Which solvable potential comes closest to a potential that changes its power?

In the continuum in three dimensions, H = −∇² + V(r) (ħ = 1, mass ½), with V(r) = 0.5(1 + r²)^(3/4). With n radial nodes, bound the levels (n = 0, ℓ = 1), (n = 1, ℓ = 0), (n = 0, ℓ = 2) and (n = 1, ℓ = 1) by pointwise comparison with solvable potentials. Errors, in brackets, are relative to the kinetic energy.

Bounds are rounded outwards (lower ones down, upper ones up). Errors and the gap come from the printed numbers.

Let U be V plus the centrifugal term. If U − W ≥ c everywhere, min–max puts each level above c plus W's level, and U − W ≤ c puts it below. Each c is proved in interval arithmetic, for rounded parameters. Only some of the forms tried are listed. On each side the last is the best, leaving aside any that barely improves on a simpler one. Errors are measured from the middle of the node count's interval.

For n = 0, ℓ = 1, U = 0.5(1 + r²)^(3/4) + 2/r², and a validated node count gives 3.11772 < E < 3.11773, with a kinetic energy near 1.19.
- The Coulomb form, W = s(s − 1)/r² − b/r, has the level −b²/(2n + 2s)². With s = 2 and b = 3.98: W = 2/r² − 3.98/r and U − W ≥ 3.661, tightest at r ≈ 2.0. Adding −(3.98/4)² ≈ −0.990 gives E ≥ 2.67 (38%).
- The Pöschl–Teller form, W = α²s(s − 1)/sinh²(αr) − α²b(b + 1) sech²(αr), has the level −α²(b − s − 2n)² if b > s + 2n. With α = 0.15, s = 1.96 and b = 22.7: W = 0.042336/sinh²(0.15r) − 12.104775 sech²(0.15r) and U − W ≥ 12.78841, tightest at r ≈ 1.5 and 3.1. Adding −(0.15·20.74)² ≈ −9.67832 gives E ≥ 3.1100 (0.65%).
- From below, the search found no gain from moving s away from 2 in the Coulomb form.
- The oscillator form, W = s(s − 1)/r² + b²r², has the level b(4n + 2s + 1). With s = 2 and b = 0.489: W = 2/r² + 0.239121r² and U − W ≤ 0.7213, tightest at r ≈ 2.3. Adding 0.489·5 ≈ 2.4450 gives E ≤ 3.167 (4.1%).
- From above, the search found no gain from moving s away from 2 in the oscillator form.
The gap is 4.8%. This is how far the two best curves lie from U:
r | 0.87 | 1.4 | 2.1 | 2.9 | 3.8
probability inside r | 2% | 14% | 49% | 84% | 98%
Pöschl–Teller, below | 0.0460 | 0.0006 | 0.0048 | 0.0006 | 0.0174
oscillator, above | 0.1393 | 0.0616 | 0.0022 | 0.0460 | 0.2797

For n = 1, ℓ = 0, U = 0.5(1 + r²)^(3/4), and a validated node count gives 4.0123 < E < 4.0124, with a kinetic energy near 1.58.
- Pöschl–Teller, with α = 0.16, s = 0.99 and b = 20.5: W = −0.00025344/sinh²(0.16r) − 11.2832 sech²(0.16r) and U − W ≥ 11.8366, tightest at r ≈ 0.64. Adding −(0.16·17.51)² ≈ −7.8490 gives E ≥ 3.987 (1.6%).
- Oscillator, with s = 1 and b = 0.468: W = 0.219024r² and U − W ≤ 0.847, tightest at r ≈ 2.8. Adding 0.468·7 ≈ 3.276 gives E ≤ 4.13 (7.4%).

For n = 0, ℓ = 2, U = 0.5(1 + r²)^(3/4) + 6/r², and a validated node count gives 4.07191 < E < 4.07192, with a kinetic energy near 1.62.
- Coulomb, with s = 3 and b = 7.18: W = 6/r² − 7.18/r and U − W ≥ 5.081, tightest at r ≈ 2.5. Adding −(7.18/6)² ≈ −1.432 gives E ≥ 3.64 (27%).
- Pöschl–Teller, with α = 0.13, s = 2.94 and b = 29.3: W = 0.09639084/sinh²(0.13r) − 15.003651 sech²(0.13r) and U − W ≥ 15.80828, tightest at r ≈ 3.5. Adding −(0.13·26.36)² ≈ −11.74296 gives E ≥ 4.0653 (0.41%).
- Oscillator, with s = 3 and b = 0.469: W = 6/r² + 0.219961r² and U − W ≤ 0.8394, tightest at r ≈ 2.7. Adding 0.469·7 ≈ 3.2830 gives E ≤ 4.123 (3.2%).
- The trigonometric Rosen–Morse form, W = s(s − 1)α²/sin²(αr) − bα cot(αr), has the level −b²/(2n + 2s)² + α²(n + s)² inside a wall at π/α. With α = 0.43, s = 3.85 and b = 6.68: W = 2.02881525/sin²(0.43r) − 2.8724 cot(0.43r) and U − W ≤ 2.1159, tightest at r ≈ 1.8 and 3.4. Adding 1.6555² − (6.68/7.7)² ≈ 1.9881 gives E ≤ 4.104 (2.0%).

For n = 1, ℓ = 1, U = 0.5(1 + r²)^(3/4) + 2/r², and a validated node count gives 4.9197 < E < 4.9198, with a kinetic energy near 1.98.
- Coulomb, with s = 2 and b = 7.13: W = 2/r² − 7.13/r and U − W ≥ 5.061, tightest at r ≈ 2.5. Adding −(7.13/6)² ≈ −1.412 gives E ≥ 3.64 (65%).
- Pöschl–Teller, with α = 0.14, s = 1.98 and b = 26: W = 0.03803184/sinh²(0.14r) − 13.7592 sech²(0.14r) and U − W ≥ 14.4058, tightest at r ≈ 1.0 and 3.8. Adding −(0.14·22.02)² ≈ −9.5037 gives E ≥ 4.902 (0.90%).
- Trigonometric Rosen–Morse, with α = 0.46, s = 2.75 and b = 5.21: W = 1.018325/sin²(0.46r) − 2.3966 cot(0.46r) and U − W ≤ 2.557, tightest at r ≈ 1.2 and 3.9. Adding 1.725² − (5.21/7.5)² ≈ 2.4931 gives E ≤ 5.06 (7.1%).
- Oscillator, with s = 2 and b = 0.455: W = 2/r² + 0.207025r² and U − W ≤ 0.95, tightest at r ≈ 3.1. Adding 0.455·9 ≈ 4.095 gives E ≤ 5.05 (6.6%).

By these comparisons, the step from (n = 0, ℓ = 1) up to (n = 1, ℓ = 0) is between 0.82 and 1.02, which proves their order.